The size of the ground state of a cored Dehnen halo, from energies alone

In the continuum in three dimensions, H = −½∇² + V(r) (ħ = 1, unit mass), with V(r) = −80(1 + 2r)/(1 + r)². Without its wavefunction, bound the ground state's kinetic energy ⟨T⟩, ⟨r²⟩, ⟨1/r⟩, the density at the origin, and the polarizability α, defined by the second-order shift −½αF² under a potential Fz. Each gap is relative to the middle of its interval.

Bounds are rounded outwards (lower ones down, upper ones up), and the least transition energy Δ is rounded down. Gaps and other percentages come from the printed numbers.

Validated node counts give −67.546266 < E < −67.546265 for the ground state, and put the lowest p level above −61.082206. So every dipole transition costs at least Δ = 6.46405. The Thomas–Reiche–Kuhn sum Σ(Eₙ − E)|⟨n|z|0⟩|² = 0.5 then gives ⟨r²⟩ ≤ 1.5/Δ ≤ 0.23206 and ⟨T⟩ ≥ 3Δ/4 ≥ 4.8480 (Bertlmann–Martin).

For any f, the ground-state energy E(δ) of H + δf is concave in δ, with slope ⟨f⟩ at 0. So ⟨f⟩ lies between (E(δ) − E)/δ and (E − E(−δ))/δ, which need only lower bounds on E(±δ) and the upper bound on E. A numerical wavefunction was used to choose the size of δ, but any δ gives valid bounds.

For f = T, which changes the mass:
δ | E(δ) above | lower | E(−δ) above | upper | gap
0.1 | −67.0693 | 4.76 | −68.0564 | 5.11 | 7.1%
0.02 | −67.448382 | 4.894 | −67.645469 | 4.961 | 1.4%
0.004 | −67.526585 | 4.920 | −67.566000 | 4.934 | 0.28%

For f = r², H − δf is unbounded below, which gives no upper bound:
δ | E(δ) above | lower
2 | −67.09911 | 0.2235
0.4 | −67.454621 | 0.2291
0.08 | −67.527842 | 0.23028

For f = 1/r:
δ | E(δ) above | lower | E(−δ) above | upper | gap
0.2 | −66.96100 | 2.926 | −68.14617 | 3.000 | 2.5%
0.04 | −67.428061 | 2.955 | −67.665057 | 2.970 | 0.51%
0.008 | −67.522579 | 2.9607 | −67.569978 | 2.9642 | 0.12%

For f = V′ = 160r/(1 + r)³:
δ | E(δ) above | lower | E(−δ) above | upper | gap
0.01 | −67.327645 | 21.8620 | −67.764933 | 21.8668 | 0.022%
0.002 | −67.502539 | 21.8630 | −67.589996 | 21.8655 | 0.011%
0.0004 | −67.537521 | 21.8600 | −67.555012 | 21.8675 | 0.034%

From ⟨T⟩ ≤ 4.934, Heisenberg's inequality gives ⟨r²⟩ ≥ 1.125/⟨T⟩ ≥ 0.22800, and its Coulomb version gives ⟨1/r⟩ ≤ √(⟨T⟩/0.5) ≤ 3.1414. The first is exact for a Gaussian and the second for an exponential. At the uncertified true values, ⟨T⟩ ≈ 4.9268, ⟨r²⟩ ≈ 0.23061 and ⟨1/r⟩ ≈ 2.9624, these two inequalities miss by 0.98% and 6.0%, while the sum rule misses ⟨r²⟩ by 0.63% and ⟨T⟩ by 1.6%.

Altogether 0.23028 ≤ ⟨r²⟩ ≤ 0.23206. Since α = 2Σ|⟨n|z|0⟩|²/(Eₙ − E), Cauchy–Schwarz with the sum rule gives α ≥ ⟨r²⟩²/2.25 ≥ 0.02356 (Kirkwood), and replacing each denominator by Δ gives α ≤ 2⟨r²⟩/(3Δ) ≤ 0.02394. By Schwinger's identity, |ψ(0)|² = ⟨V′⟩/(2π) is between 3.47960 and 3.48001.

The same steps for other parameters, each with its own small δ:
- V = −0.5(1 + 2r)/(1 + r)² has Δ = 0.069442 and 0.05208 ≤ ⟨T⟩ ≤ 0.06311, so 17.82 ≤ ⟨r²⟩ ≤ 21.61, which miss the uncertified 19.700 by 9.5% and 9.7%. Concavity gives ⟨r²⟩ ≥ 19.60, so 170 ≤ α ≤ 208.
- V = −3(1 + 2r)/(1 + r)² has Δ = 0.48194 and 0.3614 ≤ ⟨T⟩ ≤ 0.3938, so 2.856 ≤ ⟨r²⟩ ≤ 3.113, which miss the uncertified 2.9980 by 4.7% and 3.8%. Concavity gives ⟨r²⟩ ≥ 2.988, so 3.96 ≤ α ≤ 4.31.
- V = −15(1 + 2r)/(1 + r)² has Δ = 1.9192 and 1.439 ≤ ⟨T⟩ ≤ 1.498, so 0.7510 ≤ ⟨r²⟩ ≤ 0.7816, which miss the uncertified 0.76945 by 2.4% and 1.6%. Concavity gives ⟨r²⟩ ≥ 0.7680, so 0.262 ≤ α ≤ 0.272.